The second electron miniband of an InAs/InP superlattice with four layers in 21.5 nm

At zero in-plane momentum, an electron's envelope u(z) has H = −(d/dz) p (d/dz) + V, with p = (38.1/m) meV nm² for a relative mass m. These model layers repeat without end:

layer | material | d (nm) | V (meV) | m
1 | InP | 3.5 | 600 | 0.08
2 | InAs | 8 | 0 | 0.023
3 | InP | 2 | 600 | 0.08
4 | InAs | 8 | 0 | 0.023

Enclose miniband 2 for all Bloch vectors, in meV.

All bounds are rounded outwards (lower ones down, upper ones up). Widths, gaps and percentages come from the printed bounds.

A free (Neumann) cut lets u jump, so it can only lower the levels. A hard (Dirichlet) one forces u = 0, and can only raise them. Neither leaves any dependence on the Bloch vector. Cutting all four interfaces leaves boxes with levels V + p(jπ/d)², from j = 0 if free and j = 1 if hard. Here p ≈ 476.3, 1657, 476.3, 1657 and pπ²/d² ≈ 383.7, 255.5, 1175, 255.5. Rounded outwards, the free levels start 0, 0, 255 and the hard ones 256, 256, 984.

Cutting through the middles of layers 1 and 3 leaves two wells.

between layers | lowest free levels ≥ | lowest hard levels ≤
1 and 3 | 78.5, 363.5 | 95.9, 435.6
3 and 1 | 78.5, 363.5 | 95.9, 435.6

Sorted, these put miniband 2 in [78.5, 95.9] and miniband 3 above 363.5, which proves a gap between them.

Each level is certified by a count. A layer's solution with end values u and w gives ⟨H − E⟩ = a(u² + w²) − 2buw, where q = √(|E − V|/p), a = pq cot qd and b = pq/sin qd (hyperbolic if E < V). Adding these forms gives an exact Schur complement, a cyclic matrix in which neighbouring interfaces couple by −b (the last by +b if u is antiperiodic). So the levels below E number Σ ⌊qd/π⌋, over layers with E > V, plus that matrix's negative pivots (Wittrick–Williams).

By Floquet theory the bottom of miniband 2 is the second antiperiodic level. At E = 92.4, with p and q unrounded in the later columns:

layer | E − V | q | qd | a | b
1 | −507.6 | 1.0324 | 3.613 | 492.39 | 26.53
2 | 92.4 | 0.2362 | 1.889 | −129.05 | 411.97
3 | −507.6 | 1.0324 | 2.065 | 507.76 | 126.77
4 | 92.4 | 0.2362 | 1.889 | −129.05 | 411.97

From the interface before layer 1, the diagonal is 363.34, 363.34, 378.71, 378.71 and the corner entry 411.97. These rounded entries have pivots 363, 361, −90.9, 3.2, of the same signs as the exact ones, so the count is 0 + 1 = 1 and the bottom is above 92.4.

The top of miniband 2 is the second periodic level. At E = 95.9:

layer | E − V | q | qd | a | b
1 | −504.1 | 1.0288 | 3.601 | 490.71 | 26.77
2 | 95.9 | 0.2406 | 1.925 | −147.33 | 424.93
3 | −504.1 | 1.0288 | 2.058 | 506.24 | 127.27
4 | 95.9 | 0.2406 | 1.925 | −147.33 | 424.93

From the interface before layer 1, the diagonal is 343.38, 343.38, 358.91, 358.91 and the corner entry −424.93. These rounded entries have pivots 343, 341, −170, −3.3, of the same signs as the exact ones, so the count is 0 + 2 = 2 and the top is below 95.9.

Bisecting on the same count gives the levels for each choice of cut:

cut at | bottom ≥ | top ≤ | excess over the last row's width | time
every interface | 0 | 256 | 7496% | –
every barrier | 78.5 | 95.9 | 416% | 0.2 s
middle of layer 1 only | 92.46 | 95.83 | none to these digits | 58 ms on average
middle of layer 2 only | 86 | 362 | 8090% | –
middle of layer 3 only | 81.2 | 95.9 | 336% | –
middle of layer 4 only | 86 | 362 | 8090% | –
no cut | 92.46 | 95.83 | – | 49 ms

With no cut, the bottom is also at most 92.47 and the top at least 95.82, so the width lies in [3.35, 3.37]. Miniband 1 ends in [81.26, 81.27], so the gap below lies in [11.19, 11.21]. Miniband 3 starts in [363.59, 363.60], so the gap above lies in [267.76, 267.78].